A correlation in the Ising model with couplings of both signs on the triangular lattice with two types of bond

The infinite triangular lattice has sites A and B in each cell (x,y). With a bare letter meaning cell 0, the bonds of type 1 are the translates of A–A(0,1), A–B, A–B(−1,0), A–B(0,−1) and A–B(−1,−1); those of type 2 are the translates of B–B(0,1). Each site has a spin + or −, and δᵢⱼ is 1 for equal spins and 0 otherwise. The Boltzmann weight has a factor (4/3)^δᵢⱼ for each bond of type 1 and (2/5)^δᵢⱼ for each bond of type 2. Up to a shift of the energy's zero, that is H = −ΣJσᵢσⱼ with βJ₁ = 0.144 and βJ₂ = −0.458. Bound ⟨δᵢⱼ⟩ on sites A and B(0,−1), averaged over the lattice's symmetries, in any periodic Gibbs state.

Bounds are rounded outwards (lower ones down, upper ones up), and the gaps between them come from the printed numbers.

Averaging over lattice symmetries and reversing all spins keeps a state Gibbs. In a Gibbs state any finite set of free sites has Boltzmann probabilities given its boundary (the Dobrushin–Lanford–Ruelle equations), but the boundary's distribution is unknown. So any quantity's average lies between its least and greatest conditional mean, and terms that average to zero by symmetry may be added to it first. The tables give these conditional means, with one boundary state for each distinct row of means, and in each ⟨X⟩ is the wanted average.

Let site 0 = B be free, with the boundary 1 = A, 2 = A(1,0), 3 = A(0,1), 4 = A(1,1), 5 = B(0,1), 6 = B(0,−1). Take X = (δ₀₁ + δ₀₂ + δ₀₃ + δ₀₄)/4 and Y = (δ₁₆ + δ₂₆ + δ₃₅ + δ₄₅)/4. By symmetry ⟨X⟩ = ⟨Y⟩.
boundary | odds +:− | X | Y | X − (2/13)(X − Y) | X − (1/3)(X − Y)
++++++ | 1024:2025 | 0.336 | 1 | 0.438 | 0.557
+++++− | 256:81 | 256/337 | 1/2 | 0.720 | 1361/2022
++++−− | 1600:81 | 0.9518 | 0 | 0.805 | 0.635
+++−++ | 64:225 | 0.3607 | 3/4 | 0.4206 | 0.490
+++−+− | 16:9 | 57/100 | 1/4 | 0.521 | 0.463
+++−−+ | 16:9 | 57/100 | 3/4 | 0.598 | 0.630
+++−−− | 100:9 | 309/436 | 1/4 | 0.638 | 0.556
++−−++ | 4:25 | 1/2 | 1/2 | 0.500 | 0.500
++−−+− | 1:1 | 1/2 | 0 | 0.423 | 0.333
++−−−+ | 1:1 | 1/2 | 1 | 0.577 | 0.667
X − (2/13)(X − Y) is least at +++−++, so ⟨X⟩ ≥ 0.4206. X − (1/3)(X − Y) is greatest at +++++−, so ⟨X⟩ ≤ 1361/2022.

Let site 0 = A be free, with the boundary 1 = A(0,1), 2 = A(0,−1), 3 = B, 4 = B(−1,0), 5 = B(0,−1), 6 = B(−1,−1). Take X = (δ₀₃ + δ₀₄ + δ₀₅ + δ₀₆)/4 and Y = (δ₁₃ + δ₁₄ + δ₂₅ + δ₂₆)/4. By symmetry ⟨X⟩ = ⟨Y⟩.
boundary | odds +:− | X | Y | X + (1/5)(X − Y)
++++++ | 4096:729 | 0.8489 | 1 | 0.8187
+++++− | 256:81 | 0.630 | 3/4 | 0.606
++++−− | 16:9 | 1/2 | 1/2 | 0.500
+++−−− | 1:1 | 1/2 | 1/4 | 0.550
++−−−− | 9:16 | 16/25 | 0 | 0.768
+−++++ | 256:81 | 256/337 | 1/2 | 0.812
+−+++− | 16:9 | 57/100 | 3/4 | 0.534
+−++−− | 1:1 | 1/2 | 1 | 0.400
+−+−++ | 16:9 | 57/100 | 1/4 | 0.634
+−−−++ | 1:1 | 1/2 | 0 | 0.600
X is least at ++++−−, +++−−− and two other rows, so ⟨X⟩ ≥ 1/2. X + (1/5)(X − Y) is greatest at ++++++, so ⟨X⟩ ≤ 0.8187.

Let sites 0 = B and 1 = B(0,1) be free, with the boundary 2 = A, 3 = A(1,0), 4 = A(0,1), 5 = A(1,1), 6 = B(0,−1), 7 = A(0,2), 8 = A(1,2), 9 = B(0,2). Take X = (δ₀₂ + δ₀₃ + δ₁₇ + δ₁₈)/4, Y = (δ₀₄ + δ₀₅ + δ₁₄ + δ₁₅ + δ₂₆ + δ₃₆ + δ₇₉ + δ₈₉)/8, V = (δ₀₇ + δ₀₈ + δ₁₂ + δ₁₃)/4 and W = (δ₄₆ + δ₄₉ + δ₅₆ + δ₅₉)/4. By symmetry ⟨X⟩ = ⟨Y⟩ and ⟨V⟩ = ⟨W⟩.
boundary | X | Y | V | W | X − (7/16)(X − Y) − (3/23)(V − W) | X − (9/22)(X − Y) − (1/176)(V − W)
++++++++ | 0.5335 | 0.7668 | 0.5335 | 1 | 0.696 | 0.6316
+++++++− | 0.633 | 0.566 | 0.633 | 1/2 | 0.586 | 0.605
++++++−+ | 0.547 | 0.621 | 0.446 | 1 | 0.652 | 0.580
++++++−− | 0.460 | 0.680 | 0.650 | 1/2 | 0.537 | 0.549
+++++−−+ | 0.691 | 0.478 | 0.309 | 1 | 0.688 | 0.608
+++++−−− | 0.386 | 0.790 | 0.614 | 1/2 | 0.548 | 0.551
++++−++− | 0.7984 | 0.3992 | 0.7984 | 0 | 0.520 | 0.631
++++−+−+ | 0.701 | 0.416 | 0.381 | 1/2 | 0.592 | 0.585
++++−+−− | 0.660 | 0.502 | 0.595 | 0 | 0.513 | 0.592
++++−−−+ | 0.876 | 0.272 | 0.124 | 1/2 | 0.661 | 0.631
++++−−−− | 0.6444 | 0.6003 | 0.3556 | 0 | 0.579 | 0.624
+++−++++ | 0.451 | 3/4 | 0.451 | 1/2 | 0.588 | 0.574
+++−+++− | 0.563 | 1/2 | 0.563 | 1/2 | 0.527 | 0.537
+++−++−+ | 0.504 | 5/8 | 373/914 | 1/2 | 0.569 | 0.554
+++−++−− | 0.415 | 5/8 | 0.621 | 1/2 | 0.491 | 0.500
+++−+−−+ | 0.6736 | 1/2 | 0.3264 | 1/2 | 0.620 | 0.604
+++−+−−− | 0.381 | 3/4 | 0.619 | 1/2 | 0.527 | 0.531
+++−−++− | 0.718 | 1/4 | 0.718 | 1/2 | 0.485 | 0.525
+++−−+−+ | 183/268 | 3/8 | 23/67 | 1/2 | 0.569 | 0.558
+++−−+−− | 0.627 | 3/8 | 0.545 | 1/2 | 0.511 | 0.524
+++−−−−+ | 0.886 | 1/4 | 0.114 | 1/2 | 0.658 | 0.628
++−−++++ | 29/79 | 129/158 | 29/79 | 0 | 0.516 | 0.549
++−−+++− | 1/2 | 1/2 | 1/2 | 1/2 | 0.500 | 0.500
++−−++−+ | 0.4555 | 0.7108 | 0.3730 | 0 | 0.519 | 0.558
++−−++−− | 0.3785 | 0.6430 | 0.5855 | 1/2 | 0.483 | 0.486
++−−−++− | 50/79 | 29/158 | 50/79 | 1 | 0.484 | 0.451
++−−−+−+ | 44/67 | 26/67 | 85/268 | 1/2 | 0.563 | 0.548
++−−−+−− | 541/914 | 0.331 | 0.496 | 1 | 0.543 | 0.488
+−++++−+ | 1/2 | 0.476 | 1/2 | 1 | 0.555 | 0.493
+−++++−− | 1/2 | 0.532 | 1/2 | 1/2 | 0.514 | 0.513
+−++−+−− | 1/2 | 0.609 | 1/2 | 0 | 0.4825 | 0.542
X − (7/16)(X − Y) − (3/23)(V − W) is least at +−++−+−−, so ⟨X⟩ ≥ 0.4825. X − (9/22)(X − Y) − (1/176)(V − W) is greatest at ++++++++, so ⟨X⟩ ≤ 0.6316.

Using every such identity gives a linear program for the boundary states' probabilities. Each row below adds one set of free sites, which replaces any that it contains. Gaps are relative to |⟨δᵢⱼ⟩ − 1/2|, the distance from random states, which is 0.0480 at the last row's midpoint.
region added | unknowns | ⟨δᵢⱼ⟩ ≥ | ⟨δᵢⱼ⟩ ≤ | gap | time
each single site | 28 | 0.500 | 0.630 | 271% | 0.01 s
B(−1,−1), A | 128 | 0.526 | 0.579 | 110% | 0.03 s
A, A(0,1) | 172 | 0.527 | 0.576 | 102% | 0.05 s
B, B(0,1) | 216 | 0.532 | 0.566 | 71% | 0.08 s
B(−1,0), A, A(0,1) | 180 | 0.532 | 0.563 | 65% | 0.04 s
B(−1,−1), B(−1,0), A | 272 | 0.534 | 0.562 | 58% | 0.07 s
B(−1,0), A, B, A(0,1) | 288 | 0.536 | 0.558 | 46% | 0.08 s
B(0,−1), A, B, A(1,0), A(0,1) | 1,176 | 0.536 | 0.558 | 46% | 4 s
A, B, A(0,1), B(0,1), A(1,1), A(0,2) | 1,208 | 0.538 | 0.558 | 42% | 3 s
B(−1,0), A, B, B(−1,1), A(0,1), B(0,1), A(0,2) | 1,616 | 0.538 | 0.558 | 42% | 13 s

In row 7, the range is [0.437, 0.613] from one region and its own symmetries alone, the same with identities between single sites and [0.535, 0.559] with those between pairs. The largest shifts, in total variation, that each neighbour alone can cause in a site's distribution sum to as much as 4×7/50 + 2×0.424 ≈ 1.41, so Dobrushin's criterion does not apply. With the weight (4/3)^(δᵢⱼ) changed to w^(δᵢⱼ), row 7 gives [0.509, 0.518] at w = 11/10, [0.521, 0.535] at w = 6/5, [0.573, 0.627] at w = 5/3 and [0.637, 0.860] at w = 5/2.